A ring of 13 squares around 1/3 of a flux quantum

· A · B ·
C D E F G
H ○ ○ I ·
J K L M ·

A flux f = 1/3 threads the hole ○, and the lettered unit squares are field-free, with Neumann walls. Bound the lowest eigenvalue λ₁ of the continuum magnetic Laplacian.

Bounds, including those on the difference between two levels, are rounded outwards (lower ones down, upper ones up). Gaps and that difference come from the printed bounds.

For an upper bound, let ψ have constant modulus, and let its phase change only across the strips from the hole to the outside: E, H, I, K and L of length 1; AD of length 2. They add like resistors, to Σ1/length = 11/2, so λ₁ ≤ (2π/3)²/(13×11/2) ≤ 0.0614.

From below, split ψ into its means on the squares and a remainder, which costs at least π². That gives 1/λ₁ ≤ 1/a + 1/π², where a is the lowest level of the squares' graph Laplacian, with the phase 2π/3 on JK. Less 0.0327, that matrix has these Gaussian pivots:

square | neighbours | diagonal | pivot
A | D | 0.9673 | 0.967
B | F | 0.9673 | 0.967
C | D H | 1.9673 | 1.967
D | A C E | 2.9673 | 1.425
E | D F | 1.9673 | 1.266
F | B E G I | 3.9673 | 2.143
G | F | 0.9673 | 0.501
H | C J | 1.9673 | 1.106
I | F M | 1.9673 | 1.008
J | H K | 1.9673 | 1.010
K | J L | 1.9673 | 0.978
L | K M | 1.9673 | 0.944
M | I L | 1.9673 | 0.00058

All 13 are positive, so a > 0.0327 and λ₁ ≥ 0.0325. On Crouzeix–Raviart triangles of diameter h:

h | edges | Liu's bound | linear Ritz | gap/Ritz | time
1 | 91 | 0.0363 | 0.0464 | 22% | 20 ms
1/2 | 338 | 0.0387 | 0.0428 | 9.6% | 40 ms
1/4 | 1300 | 0.0398 | 0.0415 | 4.1% | 70 ms
1/8 | 5096 | 0.04034 | 0.04098 | 1.6% | 0.3 s

Given Liu's bound on a higher level, Lehmann–Goerisch with quartic elements encloses two.

f | graph bound | given | λ₁ | λ₂ | strips' bound
1/12 | 0.00209 | λ₃ ≥ 0.408 | 0.002618 to 0.002619 | 0.2836 to 0.2837 | π²/2574 ≤ 0.00384
1/6 | 0.00837 | λ₃ ≥ 0.445 | 0.01042 to 0.01043 | 0.2458 to 0.2460 | 2π²/1287 ≤ 0.0154
1/4 | 0.0186 | λ₃ ≥ 0.483 | 0.02324 to 0.02325 | 0.2058 to 0.2059 | π²/286 ≤ 0.0346
1/3 | 0.0325 | λ₃ ≥ 0.516 | 0.04064 to 0.04066 | 0.1677 to 0.1678 | 8π²/1287 ≤ 0.0614
5/12 | 0.0490 | λ₃ ≥ 0.538 | 0.06112 to 0.06113 | 0.1345 to 0.1346 | 25π²/2574 ≤ 0.0959
1/2 | 0.0604 | λ₃ ≥ 0.546 | 0.07490 to 0.07491 | 0.1164 to 0.1165 | 2π²/143 ≤ 0.139

At f = 1/2 they avoid crossing by 0.0414 to 0.0416, and the lower quartic state has these probabilities, in percent and uncertified:

   · 10.3    · 14.9    ·
 6.1  9.2 11.8 13.1 14.4
 2.7    ○    ○  9.1    ·
 0.6  0.2  2.2  5.4    ·